Spin-3/2 Ising model on the square-kagome lattice, with J₁, J₂ and D

The infinite square-kagome lattice has sites (−1,−1), (1,−1), (−1,1), (1,1) of type A and (3,0), (0,3) of type B, repeated with periods (6,0) and (0,6), with metric R² = x² + y². Each site has a doubled spin S = ±1 or ±3, and H = Σ J SᵢSⱼ + Σ D Sᵢ², counting each pair once, with couplings labelled by symmetry class.

class | R² | example | pairs per site
1 | 4 | (−1,1) to (1,1), A–A | 2/3
2 | 5 | (1,1) to (3,0), A–B | 4/3

Bound the ground-state energy per site, E₀, for (J₁, J₂, D) = (3, 3, 1) and (6, −5, −1).

With spatial averages Q = ⟨S²⟩ and C = ⟨SᵢSⱼ⟩, the energy per site is E = (2/3)J₁C₁ + (4/3)J₂C₂ + (2/3)DQ_A + (1/3)DQ_B. An inequality that holds in every state of a small cluster can be averaged over all the cluster's symmetry images. That makes it a linear constraint on these moments in any configuration, periodic or not. Below, a, b, c, … are the values on a cluster's sites, in order, and brackets give the classes of their pairs. Each step adds a constraint that the last optimum violates, and minimizes E again. The steps were picked from a wider search, with the final certificate known.

For (3, 3, 1), E = (2/3)Q_A + (1/3)Q_B + 2C₁ + 4C₂. Term by term, E ≥ −53 at the moments (Q_A, Q_B, C₁, C₂) = (1, 1, −9, −9).
On the pair a (3,0), b (1,1) [types BA; in class 2], L₁ = ⟨(a+b)²⟩ = Q_A + Q_B + 2C₂ ≥ 0. It was −16 at the last optimum; now linear programming gives E ≥ −45 at (9, 9, −9, −9).
On the triangle a (1,−1), b (3,0), c (1,1) [types ABA; ac in class 1; ab, bc in 2], ⟨(a+b+c)²⟩ = 2Q_A + Q_B + 2C₁ + 4C₂ ≥ 1, as the sum is odd, so L₂ = −1 + 2Q_A + Q_B + 2C₁ + 4C₂ ≥ 0. It was −28; now E ≥ −17 at (9, 9, −9, −2).
On the sites of L₂, ab + ac + bc ≥ −9 in all 4³ states, so L₃ = 9 + C₁ + 2C₂ ≥ 0. It was −4; now E ≥ −35/3 at (5, 9, −9, 0).
The certificate is E + 35/3 = (1/3)L₂ + (4/3)L₃, in which no term is negative. From above, a search of periodic cells suggests S = −1 at (0,3); S = +1 at (3,0); S = −3 at (1,−1), (−1,1); otherwise S = +3, with periods (6,0), (0,6) (6-site cell). Per cell SᵢSⱼ sums to −36 over 4 and 0 over 8 pairs, and the moments are (9, 1, −9, 0), so E₀ = −35/3.
Relative to the ordering energy (a uniformly random configuration’s energy minus this one’s), 5 + 35/3 = 50/3, the gap went 248%, 200%, 32%, 0, and dropping one constraint reopens it to 32% (L₂) or 32% (L₃). In this structure (0,3) and (3,0) and their periodic copies can each change at no cost, and no two share a term, so the residual entropy is at least (1/3) ln 2 per site.

For (6, −5, −1), E = −(2/3)Q_A − (1/3)Q_B + 4C₁ − (20/3)C₂. With L₁ to L₃, E ≥ −105 at (9, 9, −9, 9).
On the sites of L₂, (a−b+c)² ≥ 1 gives L₄ = −1 + 2Q_A + Q_B + 2C₁ − 4C₂ ≥ 0. It was −28; now E ≥ −175/3 at (9, 9, −9, 2).
On the sites of L₂, (2a−b+2c)² ≥ 1 gives L₅ = −1 + 8Q_A + Q_B + 8C₁ − 8C₂ ≥ 0. It was −8; now E ≥ −57 at (9, 9, −7, 3).
On the sites of L₂, −ab + ac − bc ≥ −9 in all 4³ states, so L₆ = 9 + C₁ − 2C₂ ≥ 0. It was −4; now E ≥ −45 at (9, 9, −9, 0).
The certificate is E + 45 = (10/3)L₆ + (2/3)(9 − Q_A) + (1/3)(9 − Q_B) + (2/3)(9 + C₁). Take S = −3 where 2x − y ≡ 3 mod 6; otherwise S = +3 (6-site cell). Per cell SᵢSⱼ sums to −36 over 4 and 0 over 8 pairs, which matches the optimum, so E₀ = −45.
Relative to the ordering energy, −5 + 45 = 40, the gap went 150%, 33%, 30%, 0, and dropping one constraint reopens it to 30% (L₆). For general couplings the multipliers are −2J₂/3 on L₆, −2D/3 on (9 − Q_A), −D/3 on (9 − Q_B) and (2J₁ + 2J₂)/3 on (9 + C₁). Varying J₂ alone, the proof holds for −6 ≤ J₂ ≤ 0. Below −6 the structure is beaten by S = +3 everywhere, with moments (9, 9, 9, 9).

The searches whose results were kept took 0.08 s.